Three electrons in a box with two barriers, in one dimension

Three electrons (ħ = m = 1) move in the continuum between hard walls at x = ±5, in the potential v(x) = χ[−2, −1] + 4χ[1, 2], where χ is 1 on its interval and 0 elsewhere. They have the softened Coulomb repulsion w(r) = 1/√(r² + 0.0625). E is the lowest doublet, and E′ the lowest quartet.

Bounds, including those on w, one-electron levels and Onsager's cost, are rounded outwards (lower ones down, upper ones up). Tabulated gaps come from the printed numbers.

The lowest one-electron levels are:
orbital | free wavenumber | energy to first order in v | certified at least
1 | (1/10)π | 0.049 + 0.789 | 0.318
2 | (1/5)π | 0.197 + 0.645 | 0.435
3 | (3/10)π | 0.444 + 0.092 | 0.544
4 | (2/5)π | 0.790 + 0.806 | 1.325
Dropping w gives E ≥ 2 × 0.318 + 0.435 = 1.071, and w ≥ w(10) ≥ 0.099 for each of three pairs raises that to 1.368.

Onsager: w is positive definite, so the three electrons with countercharges 0.6, 0.4 and 0.5 at −3.25, −0.25 and 3.5 have energy ≥ 0, self-terms included. In place of their repulsion, v gains 0.6w(|x + 3.25|) + 0.4w(|x + 0.25|) + 0.5w(|x − 3.5|), at a cost of ½(3 + 0.6² + 0.4² + 0.5²)w(0) + 0.24w(3) + 0.2w(3.75) + 0.3w(6.75) ≤ 7.718. The new levels give E ≥ 2 × 1.539 + 1.636 − 7.718 = −3.004, worse than dropping w.

A preliminary trial state gives E ≤ 2.12. Bazley's inequality w ≥ P[P(w + c)⁻¹P]⁻¹P − c holds for any projection P and shift c > 0. If P keeps the orbital products with energy under the cutoff 2.12 + 3c, all others stay at or above 2.12, and a finite matrix gives the bound. Projected singly, the pairs in the orbitals (1,1,2), even or odd under exchange, would trade means for harmonic means:
pair | number | ⟨w⟩ | 1/⟨1/(w + 0.2)⟩ − 0.2
(1,1) even | 1 | 1.328 | 0.805
(1,2) odd | 1.5 | 0.197 − 0.011 ≈ 0.186 | 0.177
(1,2) even | 0.5 | 0.197 + 0.011 ≈ 0.208 | 0.181
First order is about 1.071 + 1.328 + 1.5 × 0.186 + 0.5 × 0.208 ≈ 2.782. The cutoff 2.72 keeps 25 doublets and gives 2.107. The best trial state's main configurations in the first eight orbitals have these uncertified weights.
orbitals | energy | in that matrix's lowest state | in the best trial state
(1,1,2) | 2 × 0.318 + 0.435 = 1.071 | 0.4754 | 0.4449
(1,2,3) | 0.318 + 0.435 + 0.544 = 1.297 | 0.2814 | 0.2901
(2,3,3) | 0.435 + 2 × 0.544 = 1.523 | 0.1984 | 0.2146
(1,2,4) | 0.318 + 0.435 + 1.325 = 2.078 | 0.0241 | 0.0246
(1,1,3) | 2 × 0.318 + 0.544 = 1.180 | 0.0076 | 0.0073
(2,3,4) | 0.435 + 0.544 + 1.325 = 2.304 | 0.0039 | 0.0058
(2,2,3) | 2 × 0.435 + 0.544 = 1.414 | 0.0047 | 0.0049
all others | – | 0.0045 | 0.0078

Rayleigh–Ritz gives upper bounds, and gaps are relative to w's effect, 1.05.
c | cutoff | states | lower | upper | gap | time
0.2 | 2.72 | 25 | 2.107 | 2.124 | 1.6% | 30 ms
0.7 | 4.22 | 63 | 2.1148 | 2.1182 | 0.32% | 30 ms
1.5 | 6.62 | 154 | 2.1160 | 2.1176 | 0.15% | 40 ms
3 | 11.12 | 402 | 2.11667 | 2.11724 | 0.054% | 90 ms
7 | 23.12 | 1435 | 2.11694 | 2.11714 | 0.019% | 1.1 s
At the fixed cutoff 11.12, c = 0.15 gives 2.11595, c = 1.5 gives 2.11647, c = 3 gives 2.11667 and c = 3.3 gives only the omitted states' 11.12 − 3 × 3.3 = 1.22. Altogether 2.11694 ≤ E ≤ 2.11714. Even without w, the enclosures of the orbital energies would leave a gap of 7.7×10⁻⁵.

The same method encloses the other state.
state | bound without w | main orbitals and weight | lower | upper | minus E
lowest quartet | 1.297 | (1,2,3), 98% | 2.13165 | 2.13177 | [0.01451, 0.01483]

Other repulsions give:
w | E | E′ − E
0.1/√(r² + 0.0625) | [1.22988, 1.23033] | [0.15382, 0.15439]
0.25/√(r² + 0.0625) | [1.4228, 1.4239] | [0.08763, 0.08885]
0.5/√(r² + 0.0625) | [1.67856, 1.67952] | [0.04160, 0.04269]
1.5/√(r² + 0.0625) | [2.52600, 2.52632] | [0.00632, 0.00677]